A characteristic polynomial for the quantum Fredrickson–Andersen model on a tetrahedron

The bonds ⟨ij⟩ are 1–2, 1–3, 1–4, 2–3, 2–4, 3–4. Each site is 0 or 1 (excited, at energy δ), and at least one is excited. A site flips with amplitude −g times its number of excited neighbours. Enclose the lowest eigenvalue E₀ for
  (a) g = 1; δ = 2
  (b) g = 2; δ = 3

Bounds are rounded outwards (lower ones down, upper ones up). Percentages come from the rounded numbers as printed.

(a) No off-diagonal element is positive, so by Perron–Frobenius some ground state is nonnegative and has every symmetry. Up to the site permutations (1 2 3 4) and (1 2), the amplitudes (with their weights) are ψ₁ on 1000 (4), ψ₂ on 1100 (6), ψ₃ on 1110 (4), ψ₄ on 1111 (1). The weight w counts the configurations that share an amplitude. H is symmetric for the squared norm Σ wψ², and ⟨H⟩ = Σ wψ(Hψ)/Σ wψ². On the amplitudes, H acts as
  (Hψ)₁ = 2ψ₁ − 3ψ₂
  (Hψ)₂ = −2ψ₁ + 4ψ₂ − 4ψ₃
  (Hψ)₃ = −6ψ₂ + 6ψ₃ − 3ψ₄
  (Hψ)₄ = −12ψ₃ + 8ψ₄
The sums of the principal minors, size by size, are 2 + 4 + 6 + 8 = 20; 2 + 12 + 16 + 32 + 12 = 74; −36 + 16 + 24 − 144 = −140; −360. So q(x) = det(x − H) = x⁴ − 20x³ + 74x² + 140x − 360.

Expand about a whole number just below the spectrum: q(−3 + u) = u⁴ − 32u³ + 308u² − 952u + 507. The roots u are real because H is Hermitian, and positive because the signs alternate. With cₖ the coefficient of uᵏ, Σ 1/u = −c₁/c₀ and Σ 1/u² = (c₁² − 2c₀c₂)/c₀², and each sum exceeds the term of the lowest root. Σ 1/u = 952/507 gives E₀ ≥ −2.4675 (Newton's step), and Σ 1/u² = (952² − 2·507·308)/507² gives E₀ ≥ −3 + 507/√593992 ≥ −2.3422. The quotient of the sums is a weighted mean of the roots, so E₀ ≤ −3 + 952·507/593992 ≤ −2.1874. The trial state ψ = (3, 4, 5, 6) has Hψ = (−6, −10, −12, −12) and ⟨H⟩ = (−72 − 240 − 240 − 72)/(36 + 96 + 100 + 36) = −156/67 ≤ −2.3283.

Hence −2.3422 ≤ E₀ ≤ −2.3283, a gap of 0.32% of the trial energy's depth below the best unsymmetrized configuration (at 2). Numerically (uncertified) E₀ ≈ −2.3334, so the lower bound has 63% of the slack.

(b) Now
  (Hψ)₁ = 3ψ₁ − 6ψ₂
  (Hψ)₂ = −4ψ₁ + 6ψ₂ − 8ψ₃
  (Hψ)₃ = −12ψ₂ + 9ψ₃ − 6ψ₄
  (Hψ)₄ = −24ψ₃ + 12ψ₄
The minors add to 3 + 6 + 9 + 12 = 30; −6 + 27 + 36 − 42 + 72 − 36 = 51; −342 − 72 − 108 − 1368 = −1890; −3240. So q(x) = x⁴ − 30x³ + 51x² + 1890x − 3240.

Now q(−8 + u) = u⁴ − 62u³ + 1155u² − 6734u + 4360. Σ 1/u = 3367/2180 gives E₀ ≥ −7.3526, and Σ 1/u² = (6734² − 2·4360·1155)/4360² gives E₀ ≥ −8 + 4360/√35275156 ≥ −7.2660. Their quotient gives E₀ ≤ −8 + 6734·4360/35275156 ≤ −7.1676. The trial state ψ = (3, 5, 7, 9) has Hψ = (−21, −38, −51, −60) and ⟨H⟩ = (−252 − 1140 − 1428 − 540)/(36 + 150 + 196 + 81) = −3360/463 ≤ −7.2570.

Hence −7.2660 ≤ E₀ ≤ −7.2570, a gap of 0.088% of the trial energy's depth below the best unsymmetrized configuration (at 3). Numerically E₀ ≈ −7.26302, so the upper bound has 67% of the slack.